Extended Bose–Hubbard model on the plane of coupled ladders at fixed chemical potential: moment bootstrap

Each site of the infinite plane of coupled ladders (a square lattice whose horizontal bonds are, column by column, rungs and links) holds any number of bosons, n = b†b. A site has 2 leg bonds, 1 rung bond and 1 link bond.
H = −Σ_leg (b_i†b_j + h.c.) − ½ Σ_rung (b_i†b_j + h.c.) − ½ Σ_link (b_i†b_j + h.c.) + 2 Σ_leg n_i n_j + Σ_rung n_i n_j + Σ_link n_i n_j + 4 Σ n_i(n_i − 1) − 16 Σ n_i.
Bound e, the lowest energy per site over all particle numbers.

Bounds and proved ranges are rounded outwards (lower ends down, upper ends up). Gaps come from the rounded bounds.

For a first lower bound, dropping (b_i − b_j)†(b_i − b_j) ≥ 0 and n_i n_j ≥ 0 from every bond leaves 4n(n − 1) − 19n on each site. For n = 0, 1, 2, … this convex function starts 0, −19, −30, −33, −28, −15, so e ≥ −33.

Trial states give the upper bounds −15.841 from a mean-field product with ⟨n⟩ = 1.55 and |⟨b⟩| = 1.08; −16.079 from a product of clusters of 4 sites.

The bootstrap works with the moments of a large periodic lattice's ground state, which stays a ground state when averaged over the space group, complex conjugation and the global phase. Let 1 be a neighbour of site 0 across a leg bond, 2 be a neighbour across a rung bond and 3 be a neighbour across a link bond, and average over the choices. Then
e = −16⟨n⟩ + 4⟨b†²b²⟩ − 2⟨b₀†b₁⟩ − ½⟨b₀†b₂⟩ − ½⟨b₀†b₃⟩ + 2⟨n₀n₁⟩ + ½⟨n₀n₂⟩ + ½⟨n₀n₃⟩.
Minimizing this under constraints that the ground state obeys gives a lower bound. For any operators O, the matrix ⟨O†O′⟩ is positive (positivity), and ⟨[H, O]⟩ = 0 (stationarity). As no O can lower the energy, the matrix G(O, O′) = ½⟨O†[H, O′] + O′†[H, O]⟩ is positive too (stability). For example,
G(b, b) = 16⟨n⟩ − 8⟨b†²b²⟩ + 2⟨b₀†b₁⟩ + ½⟨b₀†b₂⟩ + ½⟨b₀†b₃⟩ − 4⟨n₀n₁⟩ − ⟨n₀n₂⟩ − ⟨n₀n₃⟩
G(b†, b†) = −16 + 6⟨n⟩ + 8⟨b†²b²⟩ − 2⟨b₀†b₁⟩ − ½⟨b₀†b₂⟩ − ½⟨b₀†b₃⟩ + 4⟨n₀n₁⟩ + ⟨n₀n₂⟩ + ⟨n₀n₃⟩
G(n, n) = 2⟨b₀†b₁⟩ + ½⟨b₀†b₂⟩ + ½⟨b₀†b₃⟩
G(b², b²) = 24⟨b†²b²⟩ − 16⟨b†³b³⟩ + 4⟨b₀†²b₀b₁⟩ + ⟨b₀†²b₀b₂⟩ + ⟨b₀†²b₀b₃⟩ − 8⟨b₀†²b₁†b₀²b₁⟩ − 2⟨b₀†²b₂†b₀²b₂⟩ − 2⟨b₀†²b₃†b₀²b₃⟩
G(b†b², b†b²) = 8⟨b†²b²⟩ − 8⟨b†³b³⟩ − 8⟨b†⁴b⁴⟩ + 4⟨b₀†²b₀b₁⟩ + ⟨b₀†²b₀b₂⟩ + ⟨b₀†²b₀b₃⟩ − 4⟨b₀†²b₁†b₀²b₁⟩ − ⟨b₀†²b₂†b₀²b₂⟩ − ⟨b₀†²b₃†b₀²b₃⟩ + 2⟨b₀†³b₀²b₁⟩ + ½⟨b₀†³b₀²b₂⟩ + ½⟨b₀†³b₀²b₃⟩ − 4⟨b₀†³b₁†b₀³b₁⟩ − ⟨b₀†³b₂†b₀³b₂⟩ − ⟨b₀†³b₃†b₀³b₃⟩
G(b†², b†²) = −48 + 24⟨n⟩ + 72⟨b†²b²⟩ + 16⟨b†³b³⟩ − 8⟨b₀†b₁⟩ − 2⟨b₀†b₂⟩ − 2⟨b₀†b₃⟩ + 32⟨n₀n₁⟩ + 8⟨n₀n₂⟩ + 8⟨n₀n₃⟩ − 4⟨b₀†²b₀b₁⟩ − ⟨b₀†²b₀b₂⟩ − ⟨b₀†²b₀b₃⟩ + 8⟨b₀†²b₁†b₀²b₁⟩ + 2⟨b₀†²b₂†b₀²b₂⟩ + 2⟨b₀†²b₃†b₀²b₃⟩
G(b, b†b²) = 8⟨b†²b²⟩ − 8⟨b†³b³⟩ + 2⟨b₀†²b₀b₁⟩ + ½⟨b₀†²b₀b₂⟩ + ½⟨b₀†²b₀b₃⟩ − 4⟨b₀†²b₁†b₀²b₁⟩ − ⟨b₀†²b₂†b₀²b₂⟩ − ⟨b₀†²b₃†b₀²b₃⟩

The first rung is positivity for the operators 1, b₀², b₀³, and b, b† and n on site 0 and its 4 neighbours. Later rungs add stationarity and stability, which grow with the moments in use, and these groups of operators with their adjoints (not counting any that the first rung has):
hops (8 operators): b_i†b_j, n_j on bonds at site 0
far (40 operators): b within three steps
two-step (28 operators): b_i†b_k for two-step paths that contain site 0
cubics (42 operators): b_i, n_i b_i, n_i b_j, b_i†b_j² on the hops' bonds
pairs (17 operators): b_i², b_i b_j there
quartics (25 operators): b_i†²b_i², b_i†²b_i b_j, n_i n_j there
integers: ⟨O†(n₀ − m)(n₀ − m − 1)O′⟩ is positive, for m = 0…3 and O of degree 2 or less
Each dual certificate is checked in interval arithmetic. Its residual is controlled by a priori bounds ⟨b†ᵏbᵏ⟩ ≤ 3.4, 8.1, 16, 24, … for k = 1, 2, …, which follow from G(bᵏ, bᵏ) ≥ 0.

Each row keeps the earlier constraints. Where there was a choice, the first column shows the gap that each candidate would leave, and the best was taken. Gaps to −16.079 are relative to the size of the best trial state's hopping energy, which is 3.61.
gap if added | added | moments | largest matrix | e ≥ | gap | seconds (other candidates excluded)
– | first rung | 17 | 6 | −18.893 | 78% | 0.02
– | stationarity and stability | 53 | 6 | −18.893 | 78% | 0.02
hops 23%, far 78%, two-step 42%, cubics 50%, pairs 78%, quartics 73%, integers 72% | hops | 233 | 14 | −16.927 | 23% | 0.07
far 23%, two-step 19%, cubics 19%, pairs 19%, quartics 17%, integers 23% | quartics | 502 | 39 | −16.705 | 17% | 0.3
far 17%, two-step 14%, cubics 16%, pairs 17%, integers 17% | two-step | 651 | 67 | −16.599 | 14% | 0.5
far 14%, cubics 13%, pairs 14%, integers 14% | cubics | 1523 | 67 | −16.553 | 13% | 3
far 11%, pairs 13%, integers 13% | far | 3096 | 67 | −16.476 | 11% | 21
pairs 11%, integers 11% | integers | 3121 | 67 | −16.474 | 11% | 27
– | pairs | 3121 | 67 | −16.474 | 11% | 30
The last rung has 229 stationarity equations. Its gap is 16% without stability, 14% without hops, 14% without cubics, 13% without quartics, 13% without far, 12% without two-step and still 11% without any one of stationarity, integers or pairs.

Some optimal moments of the first and last rungs follow. They are uncertified, and quantities at an optimum use their unrounded values. Extremizing a moment on the last rung, with the energy held below the best trial state's, proves a range for it. A dash marks a first-rung moment that isn't in e, or a range that wasn't calculated.
moment | first rung | last rung | proved range
⟨n⟩ | 1.64 | 1.57 | 1.42 to 1.69
⟨b†²b²⟩ | 1.06 | 1.36 | 0.99 to 1.81
⟨b₀†b₁⟩ | 1.64 | 1.28 | 0.89 to 1.43
⟨b₀†b₂⟩ | 1.643 | 1.165 | –
⟨b₀†b₃⟩ | 1.643 | 1.165 | –
⟨n₀n₁⟩ | 2.699 | 2.291 | –
⟨b†³b³⟩ | – | 0.480 | –
At the last optimum, G(b, b†b²)² ≤ G(b, b) G(b†b², b†b²) reads 0.669² ≤ 4.09 × 2.83. The density is strictly between 1 and 2, which excludes a Mott insulator of integer filling. In all, −16.474 ≤ e ≤ −16.079. Fitted to the last rung's moments, the operator A ≈ b₀ + 0.32n₀b₀ − 0.9 Σ_leg b_j − 0.39 Σ_rung b_j − 0.39 Σ_link b_j + 0.25n₀ Σ_leg b_j + 0.063n₀ Σ_rung b_j + 0.063n₀ Σ_link b_j + 0.032 Σ_leg n_j b_j + 0.1 Σ_rung n_j b_j + 0.1 Σ_link n_j b_j has ⟨A†A⟩ = 0.081 before rounding, against 1.6 for its first term alone, so its square is a nearly tight constraint.

With stationarity, stability, hops, quartics and two-step added, at other chemical potentials:
coefficient of Σ n | e ≥ | trial state's e | ⟨n⟩
−12 | −10.89 | −10.42 | 1.07 to 1.43
−14 | −13.60 | −13.10 | 1.22 to 1.58
−18 | −19.90 | −19.34 | 1.51 to 1.87
−20 | −23.48 | −22.90 | 1.66 to 2.01